Positive operators on two qubits: is AB + BA ≥ 0?

X, Y, Z are Pauli matrices, and a string is a product of them. Show that A and B are nonnegative, and decide whether AB + BA ≥ 0, as it would be for numbers.
  (a) A = 5 − 3X₁Z₂ − 2Z₁Z₂ + Y₁Y₂; B = 4 − 3X₁ − 2Z₁ + Y₁Y₂
  (b) A = 6 − 3X₁Z₂ + 3Z₁Z₂ + Y₁Y₂; B = 4 − 3X₁ − Z₁ − Y₁Y₂
  (c) A = 6 − 4X₁Z₂ + 2Z₁Z₂ − Y₁Y₂; B = 4 − 3X₁ − Z₁ + 2Y₁Y₂
  (d) A = 3 + X₁Z₂ + Z₁Z₂ + Y₁Y₂; B = 3 − 2X₁ + Z₁ − Y₁Y₂

Bounds are rounded outwards (lower ones down, upper ones up).

(a) A sum Σ aP of mutually anticommuting strings squares to Σ a², so it is at least −√(Σ a²). Splitting the terms into such groups,
  −3X₁Z₂ − 2Z₁Z₂ ≥ −√(9 + 4) = −√13
  Y₁Y₂ ≥ −1
and A ≥ 4 − √13 ≥ 0.39. Likewise
  −3X₁ − 2Z₁ + Y₁Y₂ ≥ −√(9 + 4 + 1) = −√14
and B ≥ 4 − √14 ≥ 0.25. If A and B commuted, that would settle it. But AB − BA = 6iZ₁Y₂ − 4iX₁Y₂.

Anticommuting pairs drop out of the symmetric product: AB + BA = 42 + 26Z₂ − 6Z₁X₂ − 24X₁Z₂ + 4X₁X₂ − 16Z₁Z₂ + 18Y₁Y₂ − 30X₁ − 20Z₁. The question is whether M = AB + BA = 42 + 2H is nonnegative, where H = 13Z₂ − 3Z₁X₂ − 12X₁Z₂ + 2X₁X₂ − 8Z₁Z₂ + 9Y₁Y₂ − 15X₁ − 10Z₁.

Take the state (unnormalized, with Z = 1 on ↑):
  2|↑↑⟩ + |↓↑⟩ + |↓↓⟩ on sites 1 and 2, with ⟨X₁⟩ = ⟨Z₂⟩ = ⟨X₁X₂⟩ = ⟨X₁Z₂⟩ = ⟨Z₁Z₂⟩ = 2/3, ⟨Z₁⟩ = 1/3, ⟨Y₁Y₂⟩ = −2/3, ⟨Z₁X₂⟩ = −1/3
This gives ⟨H⟩ = 13·(2/3) − 3·(−1/3) − 12·(2/3) + 2·(2/3) − 8·(2/3) + 9·(−2/3) − 15·(2/3) − 10·(1/3) = −65/3 ≤ −21.6666. Then ⟨M⟩ = 42 + 2·(−65/3) = −4/3 ≤ −1.3333, so the inequality is false. M's least eigenvalue (uncertified) is about −1.593.

(b) Grouping the terms,
  −3X₁Z₂ + 3Z₁Z₂ ≥ −√(9 + 9) = −3√2
  Y₁Y₂ ≥ −1
and A ≥ 5 − 3√2 ≥ 0.75. Likewise
  −3X₁ − Z₁ − Y₁Y₂ ≥ −√(9 + 1 + 1) = −√11
and B ≥ 4 − √11 ≥ 0.68. But AB − BA = −24iY₁Z₂ + 6iZ₁Y₂ − 2iX₁Y₂.

Now AB + BA = 46 + 12Z₂ + 6Z₁X₂ − 24X₁Z₂ + 6X₁X₂ + 24Z₁Z₂ − 4Y₁Y₂ − 36X₁ − 12Z₁. The question is whether M = AB + BA = 46 + 2H is nonnegative, where H = 6Z₂ + 3Z₁X₂ − 12X₁Z₂ + 3X₁X₂ + 12Z₁Z₂ − 2Y₁Y₂ − 18X₁ − 6Z₁.

Take the state:
  3|↑↑⟩ − 5|↑↓⟩ + 3|↓↑⟩ − |↓↓⟩ on sites 1 and 2, with ⟨X₁⟩ = 7/11, ⟨Z₁⟩ = 6/11, ⟨Z₂⟩ = −2/11, ⟨X₁X₂⟩ = −9/11, ⟨X₁Z₂⟩ = 2/11, ⟨Y₁Y₂⟩ = ⟨Z₁X₂⟩ = ⟨Z₁Z₂⟩ = −6/11
This gives ⟨H⟩ = 6·(−2/11) + 3·(−6/11) − 12·(2/11) + 3·(−9/11) + 12·(−6/11) − 2·(−6/11) − 18·(7/11) − 6·(6/11) = −303/11 ≤ −27.5454. Then ⟨M⟩ = 46 + 2·(−303/11) = −100/11 ≤ −9.0909, so the inequality is false. M's least eigenvalue is about −9.257.

(c) Grouping the terms,
  −4X₁Z₂ + 2Z₁Z₂ ≥ −√(16 + 4) = −2√5
  −Y₁Y₂ ≥ −1
and A ≥ 5 − 2√5 ≥ 0.52. Likewise
  −3X₁ − Z₁ + 2Y₁Y₂ ≥ −√(9 + 1 + 4) = −√14
and B ≥ 4 − √14 ≥ 0.25. But AB − BA = −20iY₁Z₂ − 6iZ₁Y₂ + 2iX₁Y₂.

Now AB + BA = 44 + 20Z₂ − 16Z₁X₂ − 32X₁Z₂ − 8X₁X₂ + 16Z₁Z₂ + 16Y₁Y₂ − 36X₁ − 12Z₁. The question is whether M = AB + BA = 44 + 4H is nonnegative, where H = 5Z₂ − 4Z₁X₂ − 8X₁Z₂ − 2X₁X₂ + 4Z₁Z₂ + 4Y₁Y₂ − 9X₁ − 3Z₁.

Take the state:
  3|↑↑⟩ + 5|↑↓⟩ + 2|↓↑⟩ + |↓↓⟩ on sites 1 and 2, with ⟨X₁⟩ = 22/39, ⟨Z₁⟩ = 29/39, ⟨Z₂⟩ = −1/3, ⟨X₁X₂⟩ = ⟨Z₁X₂⟩ = 2/3, ⟨X₁Z₂⟩ = 2/39, ⟨Y₁Y₂⟩ = 14/39, ⟨Z₁Z₂⟩ = −19/39
This gives ⟨H⟩ = 5·(−1/3) − 4·(2/3) − 8·(2/39) − 2·(2/3) + 4·(−19/39) + 4·(14/39) − 9·(22/39) − 3·(29/39) = −542/39 ≤ −13.8974. Then ⟨M⟩ = 44 + 4·(−542/39) = −452/39 ≤ −11.5897, so the inequality is false. M's least eigenvalue is about −11.650.

(d) Grouping the terms,
  X₁Z₂ + Z₁Z₂ ≥ −√(1 + 1) = −√2
  Y₁Y₂ ≥ −1
and A ≥ 2 − √2 ≥ 0.58. Likewise
  −2X₁ + Z₁ − Y₁Y₂ ≥ −√(4 + 1 + 1) = −√6
and B ≥ 3 − √6 ≥ 0.55. But AB − BA = −6iY₁Z₂ + 4iZ₁Y₂ + 2iX₁Y₂.

Now AB + BA = 16 − 2Z₂ − 2Z₁X₂ + 6X₁Z₂ + 2X₁X₂ + 6Z₁Z₂ − 12X₁ + 6Z₁. The question is whether M = AB + BA = 16 + 2H is nonnegative, where H = −Z₂ − Z₁X₂ + 3X₁Z₂ + X₁X₂ + 3Z₁Z₂ − 6X₁ + 3Z₁.

Take the state:
  |↑↑⟩ − 4|↑↓⟩ + 5|↓↑⟩ − 4|↓↓⟩ on sites 1 and 2, with ⟨X₁⟩ = 21/29, ⟨Z₁⟩ = ⟨Z₁Z₂⟩ = −12/29, ⟨Z₂⟩ = −3/29, ⟨X₁X₂⟩ = −24/29, ⟨X₁Z₂⟩ = −11/29, ⟨Z₁X₂⟩ = 16/29
This gives ⟨H⟩ = 3/29 − 16/29 + 3·(−11/29) − 24/29 + 3·(−12/29) − 6·(21/29) + 3·(−12/29) = −268/29 ≤ −9.2413. Then ⟨M⟩ = 16 + 2·(−268/29) = −72/29 ≤ −2.4827, so the inequality is false. M's least eigenvalue is about −2.488.